Certifying the spin gap of an acyclic C₉H₁₁ cation in the Hubbard model

The neutral parent is C₉H₁₁, with the SMILES [CH2]C(=C)C=C(C=C)C=C. Its nine carbons, numbered in that order, have one π orbital each, and the eight bonds are 1–2–3, 4–5–6–7, 8–9, 2–4 and 5–8. The Hamiltonian is H = −t Σ hᵢⱼ + U Σ nᵢ↑nᵢ↓, where hᵢⱼ = Σσ (c†ᵢσ cⱼσ + h.c.) hops along a bond. Here t = 1 and U = 2, so energies are in units of t.

For eight π electrons in this finite lattice model, E(S) is the lowest energy with total spin S. Which spin lies lowest, and by how much?

Bounds are rounded outwards (lower ones down, upper ones up). Gaps and percentages come from the rounded numbers.

The Hückel levels are ±2.084, ±1.572, ±1, ±0.432 and 0, so eight free electrons close a shell below a gap of 0.432. Atom by atom, the frontier orbitals are (0.29, 0.12, 0.29, −0.52, −0.35, 0.18, 0.43, 0.18, 0.43) at −0.432 and (0.71, 0, −0.71, 0, 0, 0, 0, 0, 0) at 0. The table has the first four of the five possible spins.

S | multiplets | free electrons | E(S) ≤ (Lanczos vector)
0 | 5,292 | −10.18 | −7.2163
1 | 7,560 | −9.74 | −7.1845
2 | 2,700 | −8.31 | −6.2118
3 | 315 | −5.74 | −4.5556

The trial states suggest Δ = E(1) − E(0) ≈ 0.0318, but a positive lower bound on Δ needs a lower bound on E(1) above −7.2163. We minimize ⟨H⟩ over moments for which ⟨A†B⟩ is a positive semidefinite matrix, and verify the dual solution in interval arithmetic. The sector enters as ⟨A†Z⟩ = 0 for Z = Σnᵢ − 8 and the total Sᶻ − S and S⁺, which annihilate a multiplet's top state. Moments are averaged over the four permutations of the atoms that preserve H. Rung 0 draws A and B from 1, cᵢσ, nᵢ, nᵢ↑nᵢ↓, cᵢ↑cᵢ↓ and the spins Sᵢ, and each later rung adds a family, all together with adjoints, spin-rotated images and i ↔ j.

rung | added | moments | seconds | E(0) ≥ | E(1) ≥ | Δ ≥ | Δ ≤
0 | – | 142 and 256 | 0.2 | −10.1751 | −9.7434 | −2.5271 | 2.9906
1 | nᵢ↓cᵢ↑ on the 9 atoms | 196 and 364 | 0.2 | −7.7971 | −7.5305 | −0.3142 | 0.6126
2 | Sᶻᵢcⱼ↑ + S⁻ᵢcⱼ↓ on the 8 bonds | 345 and 676 | 1 | −7.4651 | −7.3110 | −0.0947 | 0.2806
3 | Sᶻᵢcₖ↑ + S⁻ᵢcₖ↓ on the 9 pairs i, k two bonds apart | 579 and 1213 | 3.1 | −7.3687 | −7.2693 | −0.0530 | 0.1842
4 | nᵢcⱼ↑ on the 8 bonds | 850 and 1775 | 8.4 | −7.3459 | −7.2382 | −0.0219 | 0.1614
5 | c†c and cc on all 36 pairs (the D, Q and G conditions) | 1367 and 3166 | 39 | −7.2779 | −7.2154 | 0.0009 | 0.0934
6 | c†ⱼ↓cᵢ↑cᵢ↓ on the 8 bonds | 1652 and 3748 | 50 | −7.2536 | −7.2022 | 0.0141 | 0.0691

Rung 5 is the first to prove Δ > 0, and the last bracket is 173% as wide as the expected gap. For the other spins, rung 1 without the condition on S⁺ gives E(S) ≥ −6.5810 for all S ≥ 2. So the ground state is a singlet, and these bounds put every other spin at least 0.0141 higher. The differences of each rung's two lower bounds, 0.2666, 0.1541, 0.0994, 0.1077, 0.0625 and 0.0514 from rung 1 on, are only estimates. At rung 4, a rotation-invariant mixture with only ⟨S²⟩ ≥ 2 has 850 moments and gives E(1) ≥ −7.3506, a loss of 0.1124. Keeping Sᶻ = 1 but dropping the condition on S⁺ gives −7.2385, a loss of 0.0003.

Some uncertified moments at rung 6, beside the symmetry-averaged trial states', are:

moment | S = 0, optimum | S = 0, trial | S = 1, optimum | S = 1, trial
⟨Sᶻ₁⟩ | 0.000 | 0.000 | 0.337 | 0.339
⟨Sᶻ₂⟩ | 0.000 | 0.000 | −0.056 | −0.058
⟨Sᶻ₄⟩ | 0.000 | 0.000 | 0.151 | 0.155
⟨Sᶻ₅⟩ | 0.000 | 0.000 | 0.049 | 0.050
⟨Sᶻ₆⟩ | 0.000 | 0.000 | −0.013 | −0.014
⟨Sᶻ₇⟩ | 0.000 | 0.000 | 0.104 | 0.102
⟨h₁₂⟩ | 1.132 | 1.151 | 1.078 | 1.083
⟨h₂₄⟩ | 0.897 | 0.881 | 1.019 | 1.015
⟨h₄₅⟩ | 1.302 | 1.368 | 1.062 | 1.065
⟨h₅₆⟩ | 0.848 | 0.813 | 0.943 | 0.936
⟨h₆₇⟩ | 1.591 | 1.631 | 1.514 | 1.527
electrons per orbital at −1.000 | 1.898 | 1.903 | 1.895 | 1.901
electrons per orbital at −0.432 | 1.651 | 1.775 | 0.986 | 0.984
electrons per orbital at 0.000 | 0.275 | 0.149 | 0.997 | 1.000
electrons per orbital at 0.432 | 0.146 | 0.138 | 0.087 | 0.075

For other values of U the first rungs give these lower bounds on Δ.

U | E(0) ≤ | E(1) ≤ | difference | rung 1 | rung 2 | rung 3 | rung 4
1 | −8.502 | −8.315 | 0.187 | 0.074 | 0.145 | 0.160 | 0.171
4 | −5.544 | −5.639 | −0.095 | −0.879 | −0.396 | −0.310 | −0.237
8 | −4.049 | −4.160 | −0.111 | −1.324 | −0.573 | −0.456 | −0.324
16 | −3.102 | −3.175 | −0.073 | −1.528 | −0.620 | −0.492 | −0.299